Closed-form bounds for a C₂₀H₁₄ hydrocarbon with four hexagons in the Hubbard model

The molecule is C₂₀H₁₄, with the SMILES C=C1C(C2=CC=CC=C2)=CC2=CC=CC3=CC=CC1=C32. Its 20 carbons, numbered in that order, have one π orbital each, and the 23 bonds are 1–2–…–9, 10–11–…–20, 2–19, 3–10, 4–9, 11–20 and 15–20. The Hamiltonian is H = −t Σ hᵢⱼ + U Σ nᵢ↑nᵢ↓, where hᵢⱼ = Σσ (c†ᵢσ cⱼσ + h.c.) hops along a bond. Here t = 1 and U = 2.4, so energies are in units of t.

We bracket E₀, the lowest energy of this finite lattice model with 20 π electrons, from the bond graph and its spectrum. Working figures are rounded, while bounds come from interval arithmetic.

Bounds are rounded outwards (lower ones down, upper ones up), and working figures to the nearest. Gaps and percentages come from the printed bounds.

The graph is bipartite, with the 10 atoms 1, 3, 5, 7, 9, 11, 13, 15, 17 and 19 on one sublattice and 10 on the other, so by Lieb's theorem the ground state has spin 0. Its adjacency matrix A has no zero eigenvalues, and the eigenvalues are ±x, where y = x² solves y¹⁰ − 23y⁹ + 220y⁸ − … + 36 = 0. So x = 2.5195, 2.1666, 1.8162, 1.7321, 1.2811, 1.1410, 1 (twice), 0.7903 and 0.3025. Dropping the repulsion gives E₀ ≥ −2Σx ≥ −27.499.

At half filling the repulsion equals 1.2Σ(nᵢ − 1)². Shared equally among each atom's bonds, it leaves 23 dimers, whose lowest states are singlets at w/2 − √(w²/4 + 4), with w the mean of 2.4/degree over the two ends.

degrees | bonds | w | energy ≥
1 and 3 | 1 | 8/5 | −1.3541
2 and 2 | 8 | 6/5 | −1.4881
2 and 3 | 8 | 1 | −1.5616
3 and 3 | 6 | 4/5 | −1.6397

These add up to −35.5899, worse than dropping the repulsion. Give each atom all of its repulsion and half of each hop. Its d neighbours act as one orbital with hopping √d/2, so that star's lowest energy is 0.6 − √(0.36 + d). With one of degree 1, 12 of degree 2 and seven of degree 3, E₀ ≥ −0.5662 − 12×0.9363 − 7×1.2331 = −20.4335.

Langer and Mattis's bound splits H − 12 by spin, into two copies of Tσ + 0.6Σsᵢ(nᵢσ − ½), where Tσ is one spin's hopping and sᵢ = 2nᵢ,−σ − 1 = ±1 is conserved. With s the diagonal matrix of those signs, each is at least −½tr√(A² + 0.36 − 0.6(As + sA)). Changing sign on one sublattice reverses only the last term, so by concavity it can be dropped:
E₀ ≥ 12 − tr√(A² + 0.36) ≈ 12 − 2(2.5900 + 2.2481 + 1.9127 + 1.8331 + 1.4146 + 1.2891 + 2×1.1662 + 0.9923 + 0.6719) = −18.5684, and the certified bound is E₀ ≥ −18.569.

For upper bounds, let the two spins fill the negative levels of −A with opposite staggered potentials ±Δ. At Δ = 0.4, with ω = √(x² + Δ²), each eigenvalue ±x contributes −x²/ω to the hopping energy and Δ/ω to the total staggered moment.

x | eigenvalues | ω | x²/ω | Δ/ω
2.5195 | 2 | 2.5511 | 2.4883 | 0.1568
2.1666 | 2 | 2.2032 | 2.1306 | 0.1816
1.8162 | 2 | 1.8597 | 1.7737 | 0.2151
1.7321 | 2 | 1.7777 | 1.6877 | 0.2250
1.2811 | 2 | 1.3421 | 1.2229 | 0.2980
1.1410 | 2 | 1.2091 | 1.0767 | 0.3308
1.0000 | 4 | 1.0770 | 0.9285 | 0.3714
0.7903 | 2 | 0.8858 | 0.7051 | 0.4516
0.3025 | 2 | 0.5015 | 0.1825 | 0.7976

The hopping energy is −26.2490, and the moment per atom is m = 0.33993. Each atom's double occupancy is (1 − mᵢ²)/4, and uneven moments only lower the total, so this spin-density wave's repulsion is at most 12(1 − m²) ≈ 10.6134, and E₀ ≤ −15.635. A self-consistent unrestricted determinant reaches −15.715, with |n↑ − n↓| = 0.71 (1), 0.45 (10), 0.42 (14), 0.41 (12), 0.40 (16), 0.39 (18), 0.35 (2, 3), 0.34 (13), 0.33 (17), 0.30 (5, 9), 0.29 (7, 19), 0.28 (11), 0.27 (6, 8), 0.25 (15, 20) and 0.24 (4) on the atoms in brackets.

The free determinant Φ can also be mixed with Σ(nᵢ↑ − ½)(nᵢ↓ − ½)Φ. Φ's bond orders pᵢⱼ = (sign A)ᵢⱼ are 0.795 (1–2), 0.422 (2–3), 0.402 (2–19), 0.393 (3–4), 0.738 (3–10), 0.610 (4–5), 0.679 (5–6), 0.658 (6–7), 0.488 (10–11), 0.619 (11–12), 0.511 (11–20), 0.637 (12–13), 0.700 (13–14), 0.550 (14–15), 0.553 (15–16), 0.527 (15–20), 0.707 (16–17), 0.630 (17–18), 0.644 (18–19) and 0.539 (19–20) up to symmetry. Before rounding, they have Σp⁴ = 3.555 over all pairs and Σp³ = 5.353 over bonds. By Wick's theorem the new state has norm² v = (20 + 2×3.555)/16 = 1.694, and lies (27.499 + 2×5.353)/(4v) = 5.638 above Φ. This two-state mixture has about −15.499 + 2.819 − √(2.819² + 5.76v), and gives E₀ ≤ −16.887.

With the two-state mixture, −18.569 ≤ E₀ ≤ −16.887, a gap of 10% of that state's binding energy from separate atoms. The ground state is also a trial state at any other U′, with energy E₀ + (U′ − 2.4)D, where D = Σ⟨nᵢ↑nᵢ↓⟩. Langer and Mattis's bound is −25.156 at U′ = 0.5 and −12.473 at U′ = 5.5, so (−12.473 + 16.887)/3.1 ≤ D ≤ (−16.887 + 25.156)/1.9. The mean double occupancy D/20 therefore lies between 0.071 and 0.218.